Chiral Rabi model with a Stark term: lowest level of a sector

A doublet (σz = ±1, σ₊ = σ₋† = |↑⟩⟨↓|) couples to untruncated oscillators a and b. In units of a's quantum,
H = a†a + 2b†b + σz + 0.1σz a†a + 0.2(aσ₊ + a†σ₋) + 0.2(b†σ₊ + bσ₋).
Enclose the lowest energy E among the states that H connects to |0,0,↓⟩ (no quanta in a, none in b).

Bounds and percentage ranges are rounded outwards (lower ends down, upper ends up). Gaps, misses and percentage errors come from the printed numbers.

aσ₊ annihilates |0,0,↓⟩, and b†σ₊ and a†σ₋ alternately generate |0,0,↓⟩, |0,1,↑⟩, |1,1,↓⟩, |1,2,↑⟩, |2,2,↓⟩, …. In this chain d(n) = ⟨n|H|n⟩ and β(n) = ⟨n−1|H|n⟩², counting sites from 0.
|j,j,↓⟩: d(2j) = j + 2j − 1 − 0.1j = 2.9j − 1, β(2j) = 0.04j.
|j,j+1,↑⟩: d(2j+1) = j + 2(j+1) + 1 + 0.1j = 3.1j + 3, β(2j+1) = 0.04(j+1).
Thus d = −1, 3, 1.9, 6.1, 4.8, 9.2, 7.7, 12.3, … and β = 0, 0.04, 0.04, 0.08, 0.08, 0.12, 0.12, 0.16, ….

For any weight q > 0, a link can lower the energy by at most qψ(n)² + (β/q)ψ(n−1)², by a completed square. So H ≥ diag R, with R(n) = d(n) − q(n) − β(n+1)/q(n+1) and q(0) = 0. The weights q(2j) = 2.5j and q(2j+1) = 2.5(j+1) give
R(2j) = 2.9j − 1 − 2.5j − 0.016 = 0.4j − 1.016,
R(2j+1) = 3.1j + 3 − 2.5(j+1) − 0.016 = 0.6j + 0.484.
So R = −1.016, 0.484, −0.616, 1.084, −0.216, … and E ≥ R(0) = −1.016.

Now keep sites 0 to 3 exact. Beyond site 3, R(n) ≥ R(4) = −0.216 ≥ x = −1.0102, so there the pivots of H − x, eliminated inwards by p(n) = d(n) − x − β(n+1)/p(n+1), are at least q(n). From q(4) = 5, rounding down:
p(3): 7.1102 − 0.08/5 → 7.0942
p(2): 2.9102 − 0.08/7.0942 → 2.8989
p(1): 4.0102 − 0.04/2.8989 → 3.9964
p(0): 0.0102 − 0.04/3.9964 → 0.0001
All are positive, so E ≥ −1.0102. The state ψ = (20, −1) has Σψ² = 401 and Σdψ² = −400 + 3 = −397, and the links subtract 2(20√0.04) ≥ 8, so ⟨H⟩ ≤ (−397 − 8)/401 ≤ −1.0099.

The coupling lowers the level by S = d(0) − E ≈ 0.0100. Each row is a separate certificate, whose pivots keep more digits than the worked ones.
last site kept | lower (pivots) | upper (chain cut there) | gap/S | time
1 | −1.010015 | −1.009975 | 0.0040 | 3 ms
2 | −1.01000954 | −1.01000934 | 2.0e-5 | 2 ms
3 | −1.0100094832 | −1.0100094828 | 4.0e-8 | 2 ms

The bound −1.016 misses by 60% of S, of which 63% is ⟨R⟩ − R(0) and 37% the dropped squares. Uncertified, ⟨a†a⟩ ≈ 1.19e-5, ⟨b†b⟩ ≈ 0.00251 and ⟨σz⟩ ≈ −0.995.

Second-order perturbation theory about site 0 gives −1 − 0.04/4 ≈ −1.010000000000, which is too high by 0.095% of S. Fourth order adds (0.04/4²)(0.04/4 − 0.04/2.9) ≈ −0.000009482759, and the sum, −1.010009482759, is too high by 4.1e-7% to 4.5e-6% of S.

With the couplings scaled by λ, new round weights, and the miss and S taken from each row's upper bound:
λ | bound from the least R | E | its miss/S
0.25 | −1.001000 | [−1.000626, −1.000625] | 60%
0.5 | −1.00400 | [−1.00251, −1.00250] | 60%
1.5 | −1.03000 | [−1.02255, −1.02254] | 33%
2 | −1.0640 | [−1.0402, −1.0401] | 60%
3 | −1.1200 | [−1.0908, −1.0907] | 32%